Rydberg blockade on a 17-site patch of the honeycomb lattice, at detuning Δ = 0

17 atoms sit on a triangular grid of spacing 1 (dots are empty):
   .   1   2   .   3
 4   5   .   6   7
   .   8   9   .  10
11  12   .  13  14
   .  15  16   .  17
A radius of 1.9 blockades 49 pairs. No such pair may be doubly excited. In units of half the Rabi frequency, H = −Σ σˣᵢ − Δk on the allowed configurations, where k counts excited atoms and Δ = 0. Bound the lowest energy E₀.

Bounds, including those on Hψ/ψ, ⟨k⟩ and the cliques' levels, are rounded outwards (lower ones down, upper ones up). Widths come from the printed bounds.

Keeping the blockade only inside the cliques {1,4,5,8}, {2,6,7,9}, {3}, {10,13,14,17}, {11}, {12,15,16} enlarges the space, which can only lower the energy. Each clique is then a superatom whose drive grows as √size, with lowest level −√4 = −2, −√3 > −1.733 and −√1 = −1, so E₀ ≥ −3×2 − 1.733 − 2×1 = −9.733.

Off-diagonal elements are ≤ 0, so E₀ ≥ min Hψ/ψ for any ψ > 0 (Barta). The N(k) configurations with k excitations leave at most F(k) atoms free to be excited. Take ψ = 0.54ᵏ. Then Hψ/ψ (last column) is lowest for an excited set that leaves the most free:
k | N | such a set | its free atoms | F | −k/0.54 − 0.54F ≥
0 | 1 | {} | {1…17} | 17 | −9.18
1 | 17 | {3} | {1,2,4,5,8,9,11…17} | 13 | −8.88
2 | 87 | {3,17} | {1,2,4,5,8,9,11,12,15,16} | 10 | −9.11
3 | 162 | {2,3,4} | {12…17} | 6 | −8.8
4 | 104 | {2,3,4,12} | {13,14,17} | 3 | −9.03
5 | 16 | {1,3,9,11,17} | {} | 0 | −9.26
So this ψ gives E₀ ≥ −9.26. From above, ψ = 0.5ᵏ weights the rows by N×0.25ᵏ ≈ 1, 4.25, 5.44, 2.53, 0.406, 0.0156. The unrounded weights give ⟨k⟩ ≥ 1.790, so E₀ ≤ −(2/0.5)⟨k⟩ ≤ −7.16.

Now let ψ be any function of k. Barta gives E₀ ≥ −8.97 if every ratio r(k) = ψ(k+1)/ψ(k) has F(k)r(k) ≤ 8.97 − k/r(k−1). Rounding each down:
  r(0) = 8.97/17 → 0.527
  r(1) = (8.97 − 1/0.527)/13 → 0.544
  r(2) = (8.97 − 2/0.544)/10 → 0.529
  r(3) = (8.97 − 3/0.529)/6 → 0.549
  r(4) = (8.97 − 4/0.549)/3 → 0.561
and finally 8.97 − 5/0.561 ≈ 0.057 ≥ 0. This is a tridiagonal eigenproblem with squared off-diagonals (k+1)F(k) = 17, 26, 30, 24, 15. Rayleigh's upper bound replaces F(k) by its mean (k+1)N(k+1)/N(k), giving 17, 2²×87/17 ≈ 20.5, 3²×162/87 ≈ 16.8, 4²×104/162 ≈ 10.3, 5²×16/104 ≈ 3.85.

Or each excited atom brings its own factor:
atoms | neighbours | factor | true occupation ≈
3, 17 | 3: {6,7,10} | 0.72 | 0.28
4, 11 | 4: {1,5,8,11} | 0.59 | 0.16
1, 15 | 1: {2,4,5,6,8} | 0.52 | 0.11
2, 16 | 2: {1,5,6,7,9} | 0.67 | 0.16
5, 12 | 5: {1,2,4,8,9,12} | 0.52 | 0.08
7, 14 | 7: {2,3,6,9,10,14} | 0.42 | 0.07
10 | 10: {3,6,7,13,14,17} | 0.36 | 0.04
6, 13 | 6: {1,2,3,7,8,9,10,13} | 0.42 | 0.04
8 | 8: {1,4,5,6,9,11,12,13,15} | 0.32 | 0.03
9 | 9: {2,5,6,7,8,12,13,14,16} | 0.44 | 0.05
Of the 387 configurations, none is worse than the first of these three:
  {1,9,10,15} excited, none free: −2/0.52 − 1/0.44 − 1/0.36 ≥ −8.897
  {1,3,9,15,17} excited, none free: −2/0.52 − 2/0.72 − 1/0.44 ≥ −8.897
  {2,8,10,16} excited, none free: −2/0.67 − 1/0.32 − 1/0.36 ≥ −8.888
So E₀ ≥ −8.897, against −9.26 with one factor.

Barta's and Rayleigh's bounds, each optimized separately, with parameters counted after symmetry and widths relative to the 7.4073 that driving provably gains:
  ψ(k), from the two tridiagonal eigenvalues (5 parameters): [−8.9653, −7.1970], 24%
  a factor per excited atom (10 parameters): [−8.8621, −7.3676], 20%
  × a function of k (14 parameters): [−8.0741, −7.3795], 9.4%
  × a factor per free atom (23 parameters): [−7.5451, −7.4051], 1.9%
  × pair factors at distance 2 in the blockade graph (52 parameters, 0.1 s): [−7.4754, −7.4061], 0.94%
  eigenvector (all 387 configurations): [−7.4074, −7.4073]

Elsewhere ψ(k) gives [−3.55, −3.25] at Δ = −4, [−15.11, −12.40] at Δ = 2 and [−100.75, −100.19] at Δ = 20. For large Δ the ends approach −5Δ − 15/Δ and −5Δ − 3.85/Δ.